Closed-form bounds for a C₁₄H₁₄ non-Kekulé diradical with one hexagon in the Hubbard model

The molecule is C₁₄H₁₄, with the SMILES [CH2]c1cc([CH2])cc(C=C(C=C)C=C)c1. Its 14 carbons, numbered in that order, have one π orbital each, and the 14 bonds are 1–2–3–4–5, 6–7–8–9–10–11, 12–13, 2–14, 4–6, 7–14 and 9–12. The Hamiltonian is H = −t Σ hᵢⱼ + U Σ nᵢ↑nᵢ↓, where hᵢⱼ = Σσ (c†ᵢσ cⱼσ + h.c.) hops along a bond. Here t = 1 and U = 4, so energies are in units of t.

We bracket E₀, the lowest energy of this finite lattice model with 14 π electrons, from the bond graph and its spectrum. Working figures are rounded, while bounds come from interval arithmetic.

Bounds are rounded outwards (lower ones down, upper ones up), and working figures to the nearest. Gaps and percentages come from the printed bounds, and a percentage after “at least” is rounded down.

The graph is bipartite, with the eight atoms 1, 3, 5, 6, 8, 10, 12 and 14 on one sublattice and six on the other, so by Lieb's theorem the ground state has spin 1. Its adjacency matrix A has two zero eigenvalues, and the others are ±x, where y = x² solves y⁶ − 14y⁵ + 73y⁴ − 178y³ + 208y² − 102y + 12 = 0. So x = 2.2841, 1.9504, 1.4142, 1.3461, 1 and 0.4085. Dropping the repulsion gives E₀ ≥ −2Σx ≥ −16.807.

Langer and Mattis's bound splits H − 14 by spin, into two copies of Tσ + Σsᵢ(nᵢσ − ½), where Tσ is one spin's hopping and sᵢ = 2nᵢ,−σ − 1 = ±1 is conserved. With s the diagonal matrix of those signs, each is at least −½tr√(A² + 1 − (As + sA)). Changing sign on one sublattice reverses only the last term, so by concavity it can be dropped:
E₀ ≥ 14 − tr√(A² + 1) ≈ 14 − 2(2.4934 + 2.1918 + 1.7320 + 1.6769 + 1.4142 + 1.0802) − 2×1 = −9.1770, and the certified bound is E₀ ≥ −9.178.

Counting closed walks avoids the eigenvalues. From tr A² = 28, Jensen's inequality gives E₀ ≥ 14 − 14√(2 + 1) ≥ −10.249. The graph has 14 bonds, 18 two-bond paths, 20 three-bond paths, four three-armed stars and one 6-cycle, so tr A⁴ = 2×14 + 4×18 = 100 and tr A⁶ = 2×14 + 12×18 + 6×20 + 12×4 + 12×1 = 424. The Gauss rule with these moments of y = x² has nodes at the roots of 77y² − 392y + 234, 0.6906 and 4.4003, with weights 9.0585 and 4.9415. It can only overestimate √(y + 1), whose fourth derivative is negative, so E₀ ≥ −9.262, which recovers 92% of the 1.071 that Jensen lost.

For upper bounds, let the two spins fill the negative levels of −A with opposite staggered potentials ±Δ. At Δ = 1.6, with ω = √(x² + Δ²), each eigenvalue ±x contributes −x²/ω to the hopping energy and Δ/ω to the total staggered moment.

x | eigenvalues | ω | x²/ω | Δ/ω
2.2841 | 2 | 2.7887 | 1.8708 | 0.5737
1.9504 | 2 | 2.5227 | 1.5079 | 0.6342
1.4142 | 2 | 2.1354 | 0.9366 | 0.7493
1.3461 | 2 | 2.0909 | 0.8666 | 0.7652
1.0000 | 2 | 1.8868 | 0.5300 | 0.8480
0.4085 | 2 | 1.6513 | 0.1011 | 0.9689
0.0000 | 2 | 1.6000 | 0.0000 | 1.0000

The hopping energy is −11.6260, and the moment per atom is m = 0.79133. Each atom's double occupancy is (1 − mᵢ²)/4, and uneven moments only lower the total, so this spin-density wave's repulsion is at most 14(1 − m²) ≈ 5.2332, and E₀ ≤ −6.392. A self-consistent unrestricted determinant reaches −6.468, with |n↑ − n↓| = 0.89 (1, 5), 0.87 (11, 13), 0.79 (8), 0.78 (3, 6, 14), 0.77 (10, 12), 0.68 (9) and 0.67 (2, 4, 7) on the atoms in brackets.

A product of singlets puts the six-electron ground state on the hexagon {2, 3, 4, 6, 7, 14} (at most −3.6687) and the two-electron one on 8–9, 10–11 and 12–13 (2 − √8 = −0.8284 each), and leaves one electron on each of atoms 1 and 5. The other five bonds average to zero, so E₀ ≤ −6.153.

With the unrestricted determinant, −9.178 ≤ E₀ ≤ −6.468, a gap of 42% of that state's binding energy from separate atoms. A matrix-product state of bond dimension 200 reaches −7.802, so at least 49% of that gap is on the upper side. Redoing the closed-form constructions at other U gives:

U | E₀ ≥ | ≤ spin-density wave | ≤ product of singlets | gap to the best of these
0.5 | −15.397 | −15.101 | −12.571 | 2.0%
1 | −14.159 | −13.426 | −11.285 | 5.5%
2 | −12.103 | −10.355 | −9.117 | 17%
8 | −5.935 | −3.416 | −3.464 | 71%
16 | −3.327 | −1.739 | −1.798 | 85%